Weighted Anderson clusters for the spin-(½, 1, 3/2, 1, ½) Heisenberg chain of linked pentagons

Each cell n ∈ ℤ has spins aₙ, bₙ, cₙ, dₙ and fₙ of lengths ½, 1, 3/2, 1 and ½ (ħ = 1), and

H = Σₙ [−aₙ·bₙ − bₙ·dₙ − dₙ·fₙ − aₙ·cₙ − cₙ·fₙ + 2 fₙ·aₙ₊₁].

Bound the ground-state energy per cell, e, by sharing each coupling among its copies in a finite cluster, equally and then optimally.

Gaps and percentage ranges come from the printed, rounded bounds, and the ranges are rounded outwards (lower ends down, upper ends up).

If the translates of K add up to H, then e is at least K's lowest level. All bounds are verified and rounded outwards. On the consecutive sites a₁, b₁, c₁, d₁, f₁, a₂ (written a₁…a₂), equal shares give

K = −a₁·b₁ − b₁·d₁ − d₁·f₁ − a₁·c₁ − c₁·f₁ + 2 f₁·a₂.

The lowest sectors of K begin at −3.329 for total spin 2 (18 multiplets), −3.836 for 3 (12), −4.421 for 4 (5) and −3 for 5 (1). So e ≥ −4.421.

On a₁…b₂, equal shares give

K = −(1/2) (a₁·b₁ + a₂·b₂) − b₁·d₁ − d₁·f₁ − a₁·c₁ − c₁·f₁ + 2 f₁·a₂.

The lowest sectors of K begin at −3.920 for total spin 2 (47 multiplets), −4.3783 for 3 (35), −4.270 for 4 (18) and −4.104 for 5 (6). So e ≥ −4.379.

The lowest multiplet has ⟨a₁·b₁⟩ = 0.50 and ⟨a₂·b₂⟩ = 0.43. To first order, moving part of a negative coupling to a copy with a lower mean raises the level. Optimizing and rounding gives

K = 0.25 a₁·b₁ − 1.25 a₂·b₂ − b₁·d₁ − d₁·f₁ − a₁·c₁ − c₁·f₁ + 2 f₁·a₂.

The lowest sectors of K begin at −4.172 for total spin 1, −4.293 for 2, −4.338 for 3 and −4.164 for 4. So e ≥ −4.338. This cluster's −4.336 in the table below uses the shares before rounding.

Matrix-product states of bond dimension χ give e ≤ −4.215 (χ = 2), −4.231 (χ = 4), −4.239 (χ = 8) and −4.241 (χ = 16 to 48). For 9 of the 16 clusters tried, picked by their results, the table has the lower bound with equal shares, that level's total spin, and the bound with optimized shares. A gap is the distance to −4.241 as a fraction of |e| ≈ 4.241.

cluster | spins | states | equal shares | total spin | gap | optimized | gap | time
a₁…a₂ | 6 | 288 | −4.421 | 4 | 4.2% | −4.421 | 4.2% | 0.01 s
f₁…a₃ | 7 | 576 | −4.291 | 7/2 | 1.2% | −4.291 | 1.2% | 0.02 s
a₁…b₂ | 7 | 864 | −4.379 | 3 | 3.3% | −4.336 | 2.2% | 0.04 s
d₁…f₂ | 7 | 864 | −4.379 | 3 | 3.3% | −4.336 | 2.2% | 0.04 s
b₁…c₂ | 7 | 1728 | −4.292 | 1 | 1.2% | −4.292 | 1.2% | 0.02 s
c₁…d₂ | 7 | 1728 | −4.292 | 1 | 1.2% | −4.292 | 1.2% | 0.02 s
a₁…c₂ | 8 | 3456 | −4.331 | 3/2 | 2.1% | −4.287 | 1.1% | 0.1 s
c₁…a₃ | 9 | 6912 | −4.327 | 1 | 2.0% | −4.286 | 1.1% | 0.2 s
a₁…f₂ | 10 | 20736 | −4.414 | 0 | 4.1% | −4.286 | 1.1% | 1 s

So −4.286 ≤ e ≤ −4.241. The lower bound comes from the row a₁…f₂, whose shares are listed below. The cluster a₁…b₂, which cuts f₀·a₁ on the left and b₂·d₂, a₂·c₂ on the right, leaves an optimized gap of 0.095, which is 1.9 times the 0.050 of f₁…a₃, which cuts d₁·f₁, c₁·f₁ on the left and a₃·b₃, a₃·c₃ on the right.

On a₁…f₂, the rounded shares below, listed from left to right, prove e ≥ −4.286. At the optimum, some state of the lowest level gives all copies of a term one mean. The means are uncertified.

term | copies' means at equal shares | new shares | common mean at the optimum | trial state
aₙ·bₙ | 0.50, 0.41 | 0.05, −1.05 | 0.469 | 0.466
bₙ·dₙ | 1.00, 1.00 | −0.5, −0.5 | 0.999 | 0.998
dₙ·fₙ | 0.41, 0.50 | −1.05, 0.05 | 0.469 | 0.466
aₙ·cₙ | 0.75, 0.61 | −0.05, −0.95 | 0.705 | 0.698
cₙ·fₙ | 0.61, 0.75 | −0.95, −0.05 | 0.705 | 0.698
fₙ·aₙ₊₁ | −0.57 | 2 | −0.469 | −0.459

The classical energy is −4, so fluctuations deepen it by 6.0 to 7.2%. Linear spin-wave theory gives −4.1839, above [−4.286, −4.241].

With coupling J on fₙ·aₙ₊₁, the cluster a₁…b₂ has these rounded best shares. The upper bounds use χ ≤ 16.

J | equal-share bound | shares of aₙ·bₙ | e ≥ | e ≤
0.5 | −3.673 | 0.25, −1.25 | −3.669 | −3.648
1 | −3.880 | 0.25, −1.25 | −3.868 | −3.823
3 | −4.958 | 0.25, −1.25 | −4.884 | −4.733
4 | −5.587 | 0.25, −1.25 | −5.482 | −5.282